The anatomy of a DQG certificate for triazene (H₂NNNH) with its H1–N1–N2–N3 dihedral at 80°, (8e, 8o)

The model geometry is planar Cs, with these bond lengths in Å: N1–N2 1.32; N2–N3 1.24; N1–H1 1.02; N1–H2 1.01; N3–H3 1.04. Angles: N3–N2–N1 120°, H1–N1–N2 122°, H2–N1–N2 117°, H3–N3–N2 112°. Dihedrals: N3–N2–N1–H1 0°, H3–N3–N2–N1 0°. From there the two halves turn rigidly about N1–N2, until the dihedral H1–N1–N2–N3 is 80°. H is the Coulomb Hamiltonian of 8 electrons in the 8 natural orbitals of a singlet CASSCF/cc-pVDZ solution, with 8 inner orbitals kept full. This finite model is defined by its integrals in double precision, and its lower bounds say nothing about the continuum.

Orbitals (main atomic weights):
1: σ(N1–N2, N1–H1); N1 2p 31%, N1 2s 24%, N2 2p 19%
2: σ(N1–N2, N1–H1); N1 2p 49%, N2 2p 25%
3: σ(N3–H3); N3 2p 50%, H3 1s 36%
4: π(N2–N3); N3 2p 50%, N2 2p 48%
5: π*(N2–N3); N3 2p 50%, N2 2p 48%
6: σ*(N3–H3); H3 1s 55%, N3 2p 28%
7: σ*(N1–N2, N1–H1); N2 2p 26%, N1 2s 24%, N1 2p 19%
8: σ*(N1–N2, N1–H1); N1 2p 40%, H1 1s 39%

The determinant Φ with occupations |22220000⟩ lies at −164.9838 hartree. E is H's lowest singlet eigenvalue, in millihartree (mEh) from there, and −E will be called the correlation energy. Which spin and symmetry blocks of the D, Q and G conditions carry the lower bound, and which squares hold its slack?

Energy bounds are rounded outwards (lower ones down, upper ones up). The gaps and percentages that follow come from the printed numbers, except the channels' shares in Φ and Ψ, which are rounded to add up to 100%.

⟨H⟩ is linear in the one- and two-electron density matrices (the moments), so its minimum under conditions that every state obeys is a lower bound, here certified in interval arithmetic. The minimizing moments are called the optimum. With annihilators a, occupations n = a†a and their total N, ⟨B†B⟩ ≥ 0 for any linear combination B of monomials aa (D), a†a† (Q) or a†a (G). For aaa (T1) or a†aa (T2), the three-electron terms cancel in ⟨B†B + BB†⟩ ≥ 0. T2′ is ⟨B†B + CC†⟩ ≥ 0, where C is of type a†aa and B adds single annihilators to it. The moments are spin-invariant, and obey the sum rules ⟨X(N − 8)⟩ = ⟨XS_z⟩ = 0 for X = 1 or a†a. So the 8 electrons form 10 singlet and 18 triplet pairs, as do the 8 holes. The singlet operators are P(p,q) = (a_p↑a_q↓ + a_q↑a_p↓)/√2, P(p,p) = a_p↑a_p↓ and C(p,q) = (a†_p↑a_q↑ + a†_p↓a_q↓)/√2, and the triplets are represented by R(p,q) = a_p↑a_q↑ and M(p,q) = a†_p↑a_q↓. Each condition thus splits into a singlet and a triplet channel, which are matrices with a row for each operator.

Full CI (1,764 singlet functions) gives a state Ψ with the leading weights |22220000⟩ 0.920, |22202000⟩ 0.047, |22020200⟩ 0.0083, |11220011⟩ 0.0049, |20220002⟩ 0.0027, |02220020⟩ 0.0027 and occupations 1.984, 1.980, 1.976, 1.897, 0.103, 0.023, 0.020, 0.017. Ψ proves E ≤ −110.189 and is numerically exact, so a lower bound's gap to that is its own slack. DQG gives E ≥ −118.38 in 1.5 s, a gap of 8.191 mEh, or 7.4% of the correlation energy.

The multipliers found write H − L = Σ w B†B, with L the bound and w ≥ 0 in mEh, up to the sum rules and the spin average. So in Φ the squares add up to −L = 118.38 mEh. These are the largest, with the leading terms of each normalized B (all such details are uncertified).
block | terms of B that annihilate Φ | its other terms | w | ⟨B†B⟩ in Φ | product
G singlet | 0.55 C(2,8) + 0.52 C(1,7) − 0.28 C(1,8) + … | −0.17 C(3,3) + 0.11 C(1,1) + 0.07 C(2,2) + 0.07 C(8,2) + 0.07 C(7,1) + … | 1166 | 0.015 | 17.5
G singlet | 0.86 C(3,6) − 0.24 C(2,6) − 0.15 C(6,6) + … | −0.14 C(3,3) + 0.09 C(6,3) − 0.08 C(5,4) + 0.08 C(4,4) + 0.04 C(1,1) + … | 1033 | 0.016 | 16.5
G singlet | 0.45 C(2,7) + 0.37 C(7,8) + 0.36 C(1,2) + … | −0.19 C(3,3) + 0.11 C(4,4) + 0.09 C(5,4) + 0.08 C(2,2) + 0.04 C(7,2) + … | 1337 | 0.012 | 16.0
G singlet | 0.39 C(6,6) + 0.33 C(1,7) + 0.30 C(2,8) + … | 0.33 C(3,3) − 0.26 C(1,1) − 0.23 C(2,2) + 0.16 C(4,4) + … | 1908 | 0.0072 | 13.7
That is 54% of the sum.

In Ψ they add up to the gap, and the bound would be exact if every B annihilated Ψ. These are the largest there.
block | terms of B that annihilate Φ | its other terms | w | ⟨B†B⟩ in Ψ | product
G singlet | 0.44 C(2,4) − 0.41 C(5,7) − 0.38 C(5,6) + … | 0.06 C(2,2) − 0.06 C(1,1) − 0.02 C(3,3) + 0.01 C(4,4) − 0.01 C(5,3) | 130 | 0.0066 | 0.858
G singlet | 0.61 C(3,4) + 0.42 C(5,6) − 0.41 C(5,7) + … | −0.09 C(1,1) + 0.07 C(2,2) + 0.04 C(4,4) − 0.02 C(3,3) | 89.4 | 0.0071 | 0.635
G singlet | 0.81 C(4,5) − 0.16 C(7,7) − 0.15 C(2,7) + … | 0.17 C(5,4) + 0.15 C(4,4) − 0.13 C(2,2) − 0.12 C(1,1) + 0.10 C(3,3) + … | 312 | 0.0020 | 0.624
G singlet | 0.45 C(2,7) + 0.37 C(7,8) + 0.36 C(1,2) + … | −0.19 C(3,3) + 0.11 C(4,4) + 0.09 C(5,4) + 0.08 C(2,2) + 0.04 C(7,2) + … | 1337 | 0.00046 | 0.615
That is 33% of the sum.

Each channel's share of those two sums, over all its squares before rounding, and the bound without it:
channel | rows | in Φ | in Ψ | E ≥ without it | factor on the gap
D singlet | 36 | 5% | 5% | −121.20 | ×1.34
D triplet | 28 | < 1% | 4% | −118.49 | ×1.01
Q singlet | 36 | 6% | 4% | −121.11 | ×1.33
Q triplet | 28 | < 1% | 5% | −118.52 | ×1.02
G singlet | 64 | 66% | 63% | −452 | ×41.7
G triplet | 64 | 23% | 19% | −128.57 | ×2.24

Without the G singlet, the optimum violates G, for example on orbitals 2 [σ(N1–N2, N1–H1)], 3 [σ(N3–H3)], 6 [σ*(N3–H3)] and 7, 8 [σ*(N1–N2, N1–H1)]. Take B₁ = a†₃↑a₂↑, B₂ = a†₆↑a₈↑ and B₃ = a†₆↑a₇↑.
rounded mean of | Ψ | optimum
B₁†B₁ = n₂↑(1−n₃↑) = n₂↑ − n₂↑n₃↑ | 0.012 | 0.094
B₂†B₂ = (1−n₆↑)n₈↑ = n₈↑ − n₆↑n₈↑ | 0.008 | 0.091
B₃†B₃ = (1−n₆↑)n₇↑ = n₇↑ − n₆↑n₇↑ | 0.010 | 0.053
B₁†B₂ = a†₂↑a₃↑a†₆↑a₈↑ = a†₂↑a†₆↑a₈↑a₃↑ | 0.000 | 0.080
B₁†B₃ = a†₂↑a₃↑a†₆↑a₇↑ = a†₂↑a†₆↑a₇↑a₃↑ | 0.000 | 0.057
B₂†B₃ = (1 − n₆↑)a†₈↑a₇↑ | 0.000 | −0.087
For B = B₁ − B₂ − B₃, the last column gives ⟨B†B⟩ = 0.094 + 0.091 + 0.053 − 2×0.080 − 2×0.057 − 2×0.087 = −0.210, against 0.030 in Ψ.

Without the G triplet, the optimum violates G, for example on orbitals 4 [π(N2–N3)] and 5 [π*(N2–N3)]. Take B₁ = a†₄↑a₄↓ and B₂ = a†₅↑a₅↓.
rounded mean of | Ψ | optimum
B₁†B₁ = (1−n₄↑)n₄↓ = n₄↓ − n₄↑n₄↓ | 0.002 | 0.000
B₂†B₂ = (1−n₅↑)n₅↓ = n₅↓ − n₅↑n₅↓ | 0.003 | 0.000
B₁†B₂ = a†₄↓a₄↑a†₅↑a₅↓ = a†₄↓a†₅↑a₅↓a₄↑ | −0.001 | −0.004
In the last column B₁ has a mean square of about zero, which by Cauchy–Schwarz leaves no room for such a cross term. For B = B₁ + B₂, ⟨B†B⟩ = 0.000 + 0.000 − 2×0.004 = −0.008, against 0.003 in Ψ.

Without the D singlet, the optimum violates D, for example on orbitals 4 [π(N2–N3)], 5 [π*(N2–N3)] and 6 [σ*(N3–H3)]. Take B₁ = a₄↓a₄↑, B₂ = a₅↓a₅↑ and B₃ = a₆↓a₆↑.
rounded mean of | Ψ | optimum
B₁†B₁ = n₄↑n₄↓ | 0.946 | 0.944
B₂†B₂ = n₅↑n₅↓ | 0.049 | 0.051
B₃†B₃ = n₆↑n₆↓ | 0.010 | 0.011
B₁†B₂ = a†₄↑a†₄↓a₅↓a₅↑ | −0.215 | −0.219
B₁†B₃ = a†₄↑a†₄↓a₆↓a₆↑ | −0.004 | −0.027
B₂†B₃ = a†₅↑a†₅↓a₆↓a₆↑ | 0.002 | −0.011
For B = B₁ + 3B₂ + 2B₃, the last column gives ⟨B†B⟩ = 0.944 + 9×0.051 + 4×0.011 − 6×0.219 − 4×0.027 − 12×0.011 = −0.107, against 0.145 in Ψ.

Without the Q singlet, the optimum violates Q, for example on orbitals 3 [σ(N3–H3)], 4 [π(N2–N3)] and 5 [π*(N2–N3)]. Take B₁ = a†₅↑a†₅↓, B₂ = a†₄↑a†₄↓ and B₃ = a†₃↑a†₃↓.
rounded mean of | Ψ | optimum
B₁†B₁ = (1−n₅↑)(1−n₅↓) = 1 − n₅↑ − n₅↓ + n₅↑n₅↓ | 0.946 | 0.943
B₂†B₂ = (1−n₄↑)(1−n₄↓) = 1 − n₄↑ − n₄↓ + n₄↑n₄↓ | 0.049 | 0.052
B₃†B₃ = (1−n₃↑)(1−n₃↓) = 1 − n₃↑ − n₃↓ + n₃↑n₃↓ | 0.009 | 0.011
B₁†B₂ = a₅↓a₅↑a†₄↑a†₄↓ = a†₄↑a†₄↓a₅↓a₅↑ | −0.215 | −0.218
B₁†B₃ = a₅↓a₅↑a†₃↑a†₃↓ = a†₃↑a†₃↓a₅↓a₅↑ | −0.011 | −0.041
B₂†B₃ = a₄↓a₄↑a†₃↑a†₃↓ = a†₃↑a†₃↓a₄↓a₄↑ | 0.003 | −0.011
For B = B₁ + 3B₂ + 3B₃, the last column gives ⟨B†B⟩ = 0.943 + 9×0.052 + 9×0.011 − 6×0.218 − 6×0.041 − 18×0.011 = −0.242, against 0.166 in Ψ.

Adding three-index channels to DQG, one at a time:
added | rows | E ≥ | gap closed | seconds
T1 doublet | 168 | −112.44 | 73% | 2.4
T1 quartet | 56 | −117.00 | 17% | 1.5
T2′ doublet | 520 | −110.399 | 97% | 23
T2′ quartet | 224 | −112.37 | 73% | 2.9
all four | 968 | −110.398 | 97% | 26